Temple's bound with a proved gap for a 15-site piece of the square lattice in the Hubbard model

The sites, with one orbital each, lie on a square grid:

 1   2
 3   4   5   6   7
     8   9  10  11
            12  13
            14  15

The 20 nearest-neighbour bonds are 1–2, 3–4–5–6–7, 8–9–10–11, 12–13, 14–15, 1–3, 2–4, 4–8, 5–9, 6–10, 7–11, 10–12, 11–13, 12–14 and 13–15. The Hamiltonian is H = −t Σ hᵢⱼ + U Σ nᵢ↑nᵢ↓, where hᵢⱼ = Σσ (c†ᵢσ cⱼσ + h.c.) hops along a bond. Here t = 1 and U = 3, so energies are in units of t.

With three electrons and total spin 1/2, this finite lattice model has 1,120 multiplets, with energies E₀ ≤ E₁ ≤ …. We bound E₀ from both sides, using only products of the Hamiltonian with vectors.

Bounds are rounded outwards: lower ones (including Temple's ρ) down, and upper ones (the mean energies) up. Differences and percentages come from the printed numbers.

Temple's inequality says that a state with mean energy m and variance σ² gives E₀ ≥ m − σ²/(ρ − m), provided that m < ρ ≤ E₁. It follows from ⟨(H − E₀)(H − ρ)⟩ ≥ 0. A Ritz value for E₁ is an upper bound, so it can't serve as ρ. But the repulsion is positive, so no level Eⱼ falls as U grows, and at U = 0 all are known. The one-electron levels are ±2.9075, ±2.3888, ±1.8083, ±1.3058, ±0.6842, ±0.6302 and 0 (three times). Listing their occupations from the lowest up, the free doublets begin:

level | occupations | energy
E₀ | 21 | −8.2038
E₁ | 12 | −7.6851
E₂ | 201 | −7.6233
E₃ | 2001 | −7.1208
E₄–E₅ | 111 | −7.1046

So ρ = −7.686 is valid at U = 3. The trial states are Lanczos vectors grown from the free ground doublet, which has Σ⟨nᵢ↑nᵢ↓⟩ = 0.00046 + 2×0.00145 + 0.01960 + 0.01719 + 0.01301 + 0.00309 + 0.00448 + 0.01431 + 0.04176 + 0.01584 + 0.01400 + 0.01080 + 0.00146 + 0.00131 = 0.16021, and so m ≈ −8.2038 + 3×0.16021. The tridiagonal matrix begins with −7.72, 0.93, −0.94, −1.81, −1.07 on its diagonal and 1.10, 2.80, 2.96, 2.96 beside it. Lehmann's bound is Temple's for the vector of the same Krylov space that makes it highest. Widths are shares of the 0.168 that m gains in all.

Lanczos steps | m ≥ E₀ | σ² | ρ − m | Temple | width | Lehmann | width
0 | −7.7231 | 1.21 | 0.0371 | −40.4 | 19451% | −40.4 | 19451%
1 | −7.860 | 0.1205 | 0.174 | −8.56 | 417% | −8.50 | 381%
2 | −7.880 | 0.0284 | 0.194 | −8.03 | 89% | −8.00 | 71%
3 | −7.886 | 0.0115 | 0.200 | −7.944 | 35% | −7.924 | 23%
4 | −7.889 | 0.00533 | 0.203 | −7.916 | 16% | −7.904 | 8.9%
6 | −7.89037 | 0.00109 | 0.20437 | −7.8958 | 3.2% | −7.8932 | 1.7%
8 | −7.89065 | 0.000216 | 0.20465 | −7.8918 | 0.68% | −7.89121 | 0.33%
10 | −7.89071 | 0.000089 | 0.20471 | −7.89115 | 0.26% | −7.89088 | 0.10%
12 | −7.890749 | 0.000046 | 0.204749 | −7.89098 | 0.14% | −7.890813 | 0.038%
15 | −7.8907635 | 0.0000024 | 0.2047635 | −7.890776 | 0.0074% | −7.890771 | 0.0045%

Taking E₀ ≈ −7.8907635, after two steps the upper bound is off by 0.011 and Temple's by 0.14. The inequality allows the admixed states to sit at ρ, 0.205 above E₀, while their typical excitation energy σ²/(m − E₀) is 0.0284/0.011 ≈ 2.6. The numerical E₁ ≈ −7.434 in place of ρ would narrow Temple's last bracket by a factor of 2.23. Temple's last bound is −7.890776, and Lehmann's best gives −7.890771 ≤ E₀ ≤ −7.8907635. This doublet is nondegenerate, with the next at least 0.2047635 higher.